A lower bound from overlapping impurity models for a 12-site piece of the triangular lattice in the Hubbard model

The sites, with one orbital each, lie on a triangular grid:

 1   2   3   4
   5       6   7
         8   9  10
      11  12

The 19 nearest-neighbour bonds are 1–2–3–4, 6–7, 8–9–10, 11–12, 1–5, 2–5, 3–6, 4–6, 4–7, 6–8, 6–9, 7–9, 7–10, 8–11, 8–12 and 9–12. The Hamiltonian is H = −t Σ hᵢⱼ + U Σ nᵢ↑nᵢ↓, where hᵢⱼ = Σσ (c†ᵢσ cⱼσ + h.c.) hops along a bond. Here t = −1 and U = 2, so energies are in units of |t|.

We bound E₀, the lowest energy of this finite lattice model with 12 electrons, by writing H as small impurity models plus free electrons.

Bounds are rounded outwards (lower ones down, upper ones up). Gaps and their percentages come from the printed numbers.

The one-electron levels are −2.117, −1.933, −1.554, −1.266, −1, −0.787, −0.231, −0.183, 1.150, 1.906, 2.294 and 3.720, so 12 free electrons close a shell below a gap of 0.556. The best determinant found, which breaks spin symmetry with |n↑ − n↓| up to 0.51, gives −11.240 and a Lanczos vector of spin 0 over 853,776 determinants gives E₀ ≤ −12.011. The difference, 0.771, serves as the correlation energy.

Let P be the spin-summed density matrix of free electrons at a temperature τ. For τ = 0.7, the best of seven tried for single sites, the chemical potential is −0.30 and the occupations, each rounded from its full value, are 1.86, 1.82, 1.71, 1.60, 1.46, 1.33, 0.95, 0.91, 0.22, 0.08, 0.05 and 0.01. In P, site i is tied to just one other orbital, its bath fᵢ ∝ Σ Pᵢⱼcⱼ over j ≠ i. Since 2n↑n↓ = (n − 1)² + (n − 1), we take from H, for each site, the two-orbital piece (nᵢ − 1)² − vΣσ(c†ᵢσfᵢσ + h.c.) + a(nᵢ − 1) + b(Σσ f†ᵢσfᵢσ − 1), with fᵢ normalized. What remains has no interaction, and the lowest energies of all the parts add up to a lower bound, although the fᵢ overlap. A piece's lowest energy is taken over all electron numbers. Below, fᵢ is row i of 100P, rounded and without its smallest entries, for the first of the equivalent sites; v, a and b are tuned; and the slack is the piece's mean in the symmetry-averaged trial state less its bound.

sites | fᵢ ∝ | v | a | b | energy ≥ | slack
1, 5 | −48c₅ − 42c₂ + 6c₃ + 3c₄ + 2c₆ − 2c₇ | 0.5 | 0.29 | 0.43 | −0.6214 | 0.055
2 | −44c₃ − 42c₁ − 42c₅ + 6c₇ + 4c₄ + 3c₆ − 3c₁₀ + 2c₈ − 2c₁₂ | 0.61 | 0.43 | 0.55 | −0.8210 | 0.061
3 | −44c₂ − 40c₄ − 36c₆ + 9c₇ + 9c₉ + 7c₁₀ + 6c₁ + 6c₅ + 3c₈ + 2c₁₂ | 0.51 | 0.55 | 0.4 | −0.6399 | 0.068
4 | −40c₃ − 38c₇ − 37c₆ + 13c₉ + 9c₈ + 9c₁₀ + 4c₂ + 4c₁₂ + 3c₁ + 3c₅ − 3c₁₁ | 0.49 | 0.45 | 0.39 | −0.6008 | 0.068
6 | −37c₄ − 36c₃ − 36c₈ − 29c₇ − 29c₉ + 12c₁₀ + 9c₁₂ + 8c₁₁ + 3c₂ + 2c₁ + 2c₅ | 0.62 | 0.39 | 0.57 | −0.8426 | 0.074
7 | −44c₁₀ − 38c₄ − 33c₉ − 29c₆ + 11c₈ + 9c₃ + 8c₁₂ + 6c₂ + 5c₁₁ − 2c₁ − 2c₅ | 0.6 | 0.4 | 0.54 | −0.8034 | 0.072
8 | −40c₁₁ − 37c₁₂ − 36c₆ − 33c₉ + 11c₇ + 11c₁₀ + 9c₄ + 3c₃ + 2c₂ | 0.55 | 0.27 | 0.51 | −0.7188 | 0.091
9 | −41c₁₀ − 34c₁₂ − 33c₇ − 33c₈ − 29c₆ + 13c₄ + 10c₁₁ + 9c₃ | 0.54 | 0.28 | 0.5 | −0.7047 | 0.100
10 | −44c₇ − 41c₉ + 12c₆ + 11c₈ + 9c₄ + 7c₃ + 4c₁₁ + 4c₁₂ − 3c₂ | 0.39 | 0.45 | 0.2 | −0.4367 | 0.093
11 | −43c₁₂ − 40c₈ + 10c₉ + 8c₆ + 5c₇ + 4c₁₀ − 3c₄ | 0.45 | 0.52 | 0.34 | −0.5388 | 0.104
12 | −43c₁₁ − 37c₈ − 34c₉ + 9c₆ + 8c₇ + 4c₄ + 4c₁₀ − 2c₂ + 2c₃ | 0.55 | 0.37 | 0.48 | −0.7104 | 0.120

The 12 pieces add up to at least −8.0599. H's one-body matrix less theirs has eigenvalues e = −1.892, −1.686, −1.342, −1.090, −0.787, −0.784 (twice), −0.783, −0.749, −0.610, −0.403 and 0.880, and the remainder is Σ e(n − 1) over those orbitals. With 12 electrons Σ e(n − 1) is at least −5.132, so E₀ ≥ −5.132 − 8.0599 = −13.1919. The 12 pieces' slacks add up to 0.961, which is 81% of the 1.1809 between this and the upper bound. The pieces take so much hopping that the gap at the Fermi level shrinks from 0.556 to almost nothing in the remainder.

With P unrounded, τ sets how far the baths reach. A piece can also be a bond with its baths (orthogonalized to it and each other), any one-body terms and tuned shares of U. Each bound is found and verified in about 0.3 s for sites and 2.7 s for bonds, and gaps are shares of the correlation energy.

τ | neighbours' share of Σ Pᵢⱼ², i ≠ j | E₀ ≥ from 12 sites | gap | E₀ ≥ from 19 bonds | gap
0.1 | 79% | −13.889 | 244% | −12.525 | 67%
0.2 | 84% | −13.607 | 207% | −12.530 | 67%
0.3 | 87% | −13.427 | 184% | −12.547 | 70%
0.5 | 92% | −13.208 | 155% | −12.548 | 70%
0.7 | 95% | −13.178 | 151% | −12.542 | 69%
1 | 97% | −13.179 | 151% | −12.549 | 70%
2 | 99.6% | −13.233 | 158% | −12.608 | 77%

Without baths, the bounds and gaps are −16.929 (638%) for sites, −15.766 (487%) for bonds and −13.834 (236%) for triples. At best, −12.525 ≤ E₀ ≤ −12.011. At other U, the best of those temperatures give:

U | best determinant | E₀ ≤ | τ | E₀ ≥ from sites | gap | τ | E₀ ≥ from bonds | gap
0.5 | −15.7762 | −15.8255 | 0.1 | −15.9805 | 314% | 0.1 | −15.8663 | 83%
1 | −14.247 | −14.447 | 0.2 | −15.006 | 280% | 0.1 | −14.594 | 74%
4 | −6.564 | −8.323 | 2 | −10.554 | 127% | 2 | −9.389 | 61%
8 | −3.433 | −4.613 | 2 | −7.429 | 239% | 2 | −5.845 | 104%